Random springs in a harmonic kagome lattice: the zero-point energy

Atoms of mass 1 on an infinite kagome lattice move in two dimensions. A spring along the unit vector d costs ½K(d·(x_i − x_j))², with K = 2 to first neighbours (2 springs per atom) and K = 1 to second neighbours (2 springs per atom). Independently, with probability 1/2, each spring has its stiffness multiplied by 4.
Bound the quantum ground-state energy per atom, e, with ħ = 1.

Bounds and ranges, including those in percent, are rounded outwards (lower ends down, upper ends up). Gaps and other percentages come from the printed bounds.

Let ξ = 1 or 4 be the factor on a spring's stiffness, so that ξ_k = ⟨ξᵏ⟩ = 5/2, 17/2, 65/2, 257/2. With D the force-constant matrix in mass-weighted coordinates, e = ½ tr √D per atom. This is 2.3285 to 2.3288 if every ξ = 1, and 4.6570 to 4.6576 if every ξ = 4. It is jointly concave in the ξ's and, as a trace norm, jointly convex in their square roots. By Jensen's inequality, the uniform crystal with ξ = 5/2 gives e ≤ 3.683, and that with ξ = 9/4 = ⟨√ξ⟩² gives e ≥ 3.492. The latter is also the energy of two pure domains, up to rounding.

At most μ₀ = 2 modes per atom can have ω > 0. The moments μ_k = tr Dᵏ per atom are sums over closed walks on the springs. Staying on one has the weight K(1/m_i + 1/m_j), and stepping to another at the same atom ±K/m times the cosine of their angle. Using one spring j times brings a factor ξ_j:
μ₁ = 12ξ₁ = 30
μ₂ = 40ξ₂ + 54ξ₁² = 1355/2
μ₃ = 144ξ₃ + 540ξ₁ξ₂ + (297/2)ξ₁³ = 295605/16
μ₄ = 544ξ₄ + 2592ξ₁ξ₃ + (2625/2)ξ₂² + 3383ξ₁²ξ₂ + (121/2)ξ₁⁴ = 17837353/32

Now 2e sums ω over the modes, and μ_k sums ω²ᵏ. By Hölder's inequality, e ≤ ½√(μ₀μ₁) ≤ 3.873 and e ≥ ½√(μ₁³/μ₂) ≥ 3.156. Polynomials that are nonnegative for ω ≥ 0 and have no odd power beyond ω, summed over the modes, do better:
(ω − 3)²(ω − 5)²(ω² + 16ω + 79) = ω⁶ − 83ω⁴ + 3811ω² − 15360ω + 17775 ≥ 0, so 30720e ≤ 17775μ₀ + 3811μ₁ − 83μ₂ + μ₃, or e ≤ 3.650.
ω(ω − 4)²(ω − 6)²(31ω³ + 620ω² + 4444ω + 12000) = 31ω⁸ − 3368ω⁶ + 137968ω⁴ − 3200256ω² + 6912000ω ≥ 0, so 13824000e ≥ 3200256μ₁ − 137968μ₂ + 3368μ₃ − 31μ₄, or e ≥ 3.434.

Such polynomials with n double roots need the moments up to μ_2n, and the best roots are Gauss nodes. The moments are exact, from an expansion in the fluctuations of ξ with the listed number of terms.
n | μ_2n/μ_(2n−1) | terms | e ≥ | e ≤ | gap/upper bound | seconds from n − 1 to n
2 | 30.2 | 2630 | 3.460 | 3.642 | 5.0% | 0.01
3 | 33.5 | 31574 | 3.539 | 3.610 | 2.0% | 0.1
4 | 35.4 | 375226 | 3.566 | 3.601 | 0.97% | 2
In all, 3.566 ≤ e ≤ 3.601.

The random mixture lies 2.0% to 3.1% above two pure domains. At other probabilities, with n = 3 or the domains for the lower bound:
probability | μ₁ | μ₂ | e ≥ | e ≤ | excess over domains
0.1 | 15.6 | 191.26 | 2.561 (domains) | 2.614 | at most 2.1%
0.25 | 21 | 355.375 | 2.928 | 3.005 | 0.5% to 3.3%
0.75 | 39 | 1060.375 | 4.105 | 4.164 | 0.7% to 2.2%
0.9 | 44.4 | 1319.26 | 4.424 (domains) | 4.473 | at most 1.2%